Chiral Rabi model with a Stark term: lowest level of a sector

A doublet (σz = ±1, σ₊ = σ₋† = |↑⟩⟨↓|) couples to untruncated oscillators a and b. In units of a's quantum,
H = a†a + 1.25b†b + 0.1σz a†a + 0.4(aσ₊ + a†σ₋) + 0.4(b†σ₊ + bσ₋).
Enclose the lowest energy E among the states that H connects to |0,0,↑⟩ (no quanta in a, none in b).

Bounds are rounded outwards (lower ones down, upper ones up). Gaps, misses and percentage errors come from the printed numbers.

bσ₋ annihilates |0,0,↑⟩, and a†σ₋ and b†σ₊ alternately generate |0,0,↑⟩, |1,0,↓⟩, |1,1,↑⟩, |2,1,↓⟩, |2,2,↑⟩, …. In this chain d(n) = ⟨n|H|n⟩ and β(n) = ⟨n−1|H|n⟩², counting sites from 0.
|j,j,↑⟩: d(2j) = j + 1.25j + 0.1j = 2.35j, β(2j) = 0.16j.
|j+1,j,↓⟩: d(2j+1) = (j+1) + 1.25j − 0.1(j+1) = 2.15j + 0.9, β(2j+1) = 0.16(j+1).
Thus d = 0, 0.9, 2.35, 3.05, 4.7, 5.2, 7.05, 7.35, … and β = 0, 0.16, 0.16, 0.32, 0.32, 0.48, 0.48, 0.64, ….

For any weight q > 0, a link can lower the energy by at most qψ(n)² + (β/q)ψ(n−1)², by a completed square. So H ≥ diag R, with R(n) = d(n) − q(n) − β(n+1)/q(n+1) and q(0) = 0. The weights q(2j) = 2j and q(2j+1) = j+1 give
R(2j) = 2.35j − 2j − 0.16 = 0.35j − 0.16,
R(2j+1) = 2.15j + 0.9 − (j+1) − 0.08 = 1.15j − 0.18.
So R = −0.16, −0.18, 0.19, 0.97, 0.54, … and E ≥ R(1) = −0.18.

Now keep sites 0 to 3 exact. For the tail, q(2j) = 1.25j and q(2j+1) = 1.25(j+1) give
R(2j) = 2.35j − 1.25j − 0.128 = 1.1j − 0.128,
R(2j+1) = 2.15j + 0.9 − 1.25(j+1) − 0.128 = 0.9j − 0.478.
Beyond site 3, R(n) ≥ R(5) = 1.322 ≥ x = −0.161, so there the pivots of H − x, eliminated inwards by p(n) = d(n) − x − β(n+1)/p(n+1), are at least q(n). From q(4) = 2.5, rounding down:
p(3): 3.211 − 0.32/2.5 → 3.083
p(2): 2.511 − 0.32/3.083 → 2.4072
p(1): 1.061 − 0.16/2.4072 → 0.9945
p(0): 0.161 − 0.16/0.9945 → 0.0001
All are positive, so E ≥ −0.161. The state ψ = (100, −40, 7, −1) has Σψ² = 11650 and Σdψ² = 1440 + 115.15 + 3.05 = 1558.2, and the links subtract 2(4000√0.16 + 280√0.16 + 7√0.32) ≥ 3431.9, so ⟨H⟩ ≤ (1558.2 − 3431.9)/11650 ≤ −0.1608.

The coupling lowers the level by S = d(0) − E ≈ 0.161. Each row is a separate certificate, whose pivots keep more digits than the worked ones.
last site kept | lower (pivots) | upper (chain cut there) | gap/S | time
1 | −0.170 | −0.152 | 0.11 | 3 ms
2 | −0.16100 | −0.16051 | 0.0030 | 3 ms
3 | −0.160897 | −0.160880 | 1.1e-4 | 3 ms
4 | −0.16088911 | −0.16088888 | 1.4e-6 | 3 ms
5 | −0.1608890369 | −0.1608890330 | 2.4e-8 | 4 ms

The bound −0.18 misses by 12% of S, of which 97.9% is ⟨R⟩ − R(1) and 2.1% the dropped squares. Uncertified, ⟨a†a⟩ ≈ 0.143, ⟨b†b⟩ ≈ 0.00395 and ⟨σz⟩ ≈ 0.722.

Second-order perturbation theory about site 0 gives 0 − 0.16/0.9 ≈ −0.17778, which is too low by 10% of S. Fourth order adds (0.16/0.9²)(0.16/0.9 − 0.16/2.35) ≈ 0.02167, and the sum, −0.15611, is too high by 3.0% of S.

With the couplings scaled by λ, new round weights, and the miss and S taken from each row's upper bound:
λ | bound from the least R | E | its miss/S
0.25 | −0.01250 | [−0.01103, −0.01102] | 13%
0.5 | −0.05000 | [−0.04319, −0.04318] | 16%
1.5 | −0.3600 | [−0.3318, −0.3317] | 8.5%
2 | −0.6400 | [−0.5402, −0.5401] | 18%
3 | −1.152 | [−1.042, −1.041] | 11%